Bounds on the magnetization of the periodic Anderson model on the two-leg ladder at n = 2

Spin-½ electrons move on an infinite one-dimensional lattice with sites A and B in each cell. Each site i also has a second orbital, labelled i′. Each cell's bonds, with the far end's cell offset in brackets, are of two types:
  α (legs): A–A(1), B–B(1), with t = 1
  β (rungs): A–B, with t = 0.7
Each site has three bonds.

  H = −Σ_bonds t T_ij + Σ_sites [U₂ d_i′ + ε′ n_i′ − v T_ii′],

with T_ij = Σ_σ (c†_iσ c_jσ + h.c.), n_i = n_i↑ + n_i↓ and d_i = n_i↑ n_i↓. Here U₂ = 4, ε′ = −1 and v = 0.75. There are n = 2 electrons per site, or 4 per cell. Let m be twice the total Sᶻ per site, and e(m) the lowest energy per site at that m. How large can m be in a ground state, with and without a field term −b m?

Bounds are rounded outwards (lower ones down, upper ones up), the lines' intercepts down and trial values Φ up; a tiny safety margin can shift even round values. Percentages come from the printed numbers, and the percentage of saturation is rounded up.

Lower bounds come from Anderson's argument. In a symmetry-averaged state equivalent terms have equal means, so one cell of H − μ Σ (n_i + n_i′) − 2bSᶻ has the same mean as any cluster operator h with the same total coefficient for each type of term. That mean is at least the lowest level of h over all particle numbers, or the sum of these if several clusters share h. All sites are equivalent. The coefficients are optimized on the sites A0 A1 (I) and A0 B0 (II), and then on A0 B0 A1 B1, in 4 s a point. Sites are named by position, so B1 is site B of cell 1. Upper bounds are from matrix-product states of bond dimension up to 56. The gap between the two is given relative to the energy 0.723 that the lowest trial state gains over uncorrelated sites, filled at random so as to minimize just the on-site terms. These have energy −1.886.

At m = 1/2, with sites numbered from 1 as listed, the coefficients on two sites, at μ = 0 and b = 0.018, round to
  h on I = −1.11(T_11′ + T_22′)/2 − 2 T_12 + 5.916(d_1′ + d_2′)/2 − 1.405(n_1′ + n_2′)/2 + 0.072(n_1 + n_2)/2 − 0.053(Sᶻ_1 + Sᶻ_2)/2 − 0.053(Sᶻ_1′ + Sᶻ_2′)/2.
  h on II = −0.39(T_11′ + T_22′)/2 − 0.7 T_12 + 2.084(d_1′ + d_2′)/2 − 0.595(n_1′ + n_2′)/2 − 0.072(n_1 + n_2)/2 − 0.019(Sᶻ_1 + Sᶻ_2)/2 − 0.019(Sᶻ_1′ + Sᶻ_2′)/2.
With 0, 1, 2, … electrons the lowest levels are about 0.00, −2.19, −4.34, −5.09, −5.541, −4.07, −2.04, 0.53, 3.25 on I; 0.00, −0.81, −1.62, −1.93, −2.140, −1.67, −1.01, −0.16, 0.75 on II. The proved minima give e ≥ [−5.5411 − 2.1404 + 0.018]/2 ≥ −3.832.

At m = 5/3, the coefficients on two sites, at μ = 0.02 and b = 2.82, round to
  h on I = −(T_11′ + T_22′)/2 − 2 T_12 + 5.31(d_1′ + d_2′)/2 − 1.35(n_1′ + n_2′)/2 − 0.03(n_1 + n_2)/2 − 8.32(Sᶻ_1 + Sᶻ_2)/2 − 7.49(Sᶻ_1′ + Sᶻ_2′)/2.
  h on II = −0.5(T_11′ + T_22′)/2 − 0.7 T_12 + 2.69(d_1′ + d_2′)/2 − 0.69(n_1′ + n_2′)/2 − 0.01(n_1 + n_2)/2 − 2.96(Sᶻ_1 + Sᶻ_2)/2 − 3.79(Sᶻ_1′ + Sᶻ_2′)/2.
The levels are about 0.00, −4.24, −6.89, −9.288, −9.289, −9.285, −5.84, −1.92, 2.55 on I; 0.00, −1.63, −2.97, −4.078, −4.076, −4.072, −2.74, −0.76, 1.29 on II. The proved minima give e ≥ [−9.2894 − 4.0783 + 0.02 × 4 + 2.82 × 10/3]/2 ≥ −1.944. A separate certificate, not shown, has less rounded coefficients, and its own minima over all particle numbers give −1.942.

The table's other lower bounds, including all those on 4 sites, come from separate certificates that are not shown. Unless stated otherwise, what follows uses the better lower bound in each row. Full polarization is m = 2. Each certificate holds at every m, as a line of slope b below e(m).
m | lower bound, 2 sites | lower bound, 4 sites | upper bound | gap | the better bound's line
0 | −3.841 | −3.189 | −2.609 | 80% | −3.189
1/2 | −3.832 | −3.172 | −2.566 | 84% | −3.191 + 0.037m
1 | −3.823 | −3.152 | −2.508 | 89% | −3.999 + 0.847m
4/3 | −2.883 | −2.658 | −2.280 | 52% | −4.632 + 1.48m
3/2 | −2.412 | −2.412 | −2.060 | 49% | −6.647 + 2.823m
5/3 | −1.942 | −1.941 | −1.828 | 16% | −6.645 + 2.822m
The fully polarized state is a single product state, with e(2) = −1 exactly.

Without a field, no line may lie above a trial energy at the ground state's m. Here the state with m = 0 reaches −2.609, so m ≤ (−2.609 + 4.632)/1.48 ≤ 1.37. That is 69% of saturation at most. By convexity and spin reversal e(0) is the minimum, so full polarization costs at least −1.000 + 2.609 = 1.609 and at most −1.000 + 3.189 = 2.189 per site. To beat the state with m = 5/3, saturation needs b ≥ (−1.000 + 1.828)/(1/3) ≥ 2.484.

In a field, m minimizes e − bm. A line a + sm and a trial value Φ of e − bm then require a + (s − b)m ≤ Φ.
  At b = 0.6 the state with m = 1 reaches −3.108, so m ≤ (−3.108 + 6.645)/(2.822 − 0.6) ≤ 1.60.
  At b = 1.1 the state with m = 4/3 reaches −3.746, so m ≥ (−3.746 + 3.191)/(0.037 − 1.1) ≥ 0.52 and m ≤ (−3.746 + 6.645)/(2.822 − 1.1) ≤ 1.69.
  At b = 1.7 the state with m = 5/3 reaches −4.661, so m ≥ (−4.661 + 3.191)/(0.037 − 1.7) ≥ 0.88 and m ≤ (−4.661 + 6.645)/(2.822 − 1.7) ≤ 1.77.
  At b = 2.3 the state with m = 5/3 reaches −5.661, so m ≥ (−5.661 + 4.632)/(1.48 − 2.3) ≥ 1.25 and m ≤ (−5.661 + 6.645)/(2.822 − 2.3) ≤ 1.89.

Convexity also brackets the field that holds a given m between chords (lower limits under 0.01 are left out):
  m = 1/2: b ≤ (−2.280 + 3.172)/(5/6) ≤ 1.08
  m = 1: b ≤ (−1.828 + 3.152)/(2/3) ≤ 1.99
  m = 4/3: b ≤ (−1.000 + 2.658)/(2/3) ≤ 2.49
  m = 3/2: b ≥ (−2.412 + 2.508)/0.5 ≥ 0.19 and b ≤ (−1.000 + 2.412)/0.5 ≤ 2.83
  m = 5/3: b ≥ (−1.941 + 2.280)/(1/3) ≥ 1.01 and b ≤ (−1.000 + 1.941)/(1/3) ≤ 2.83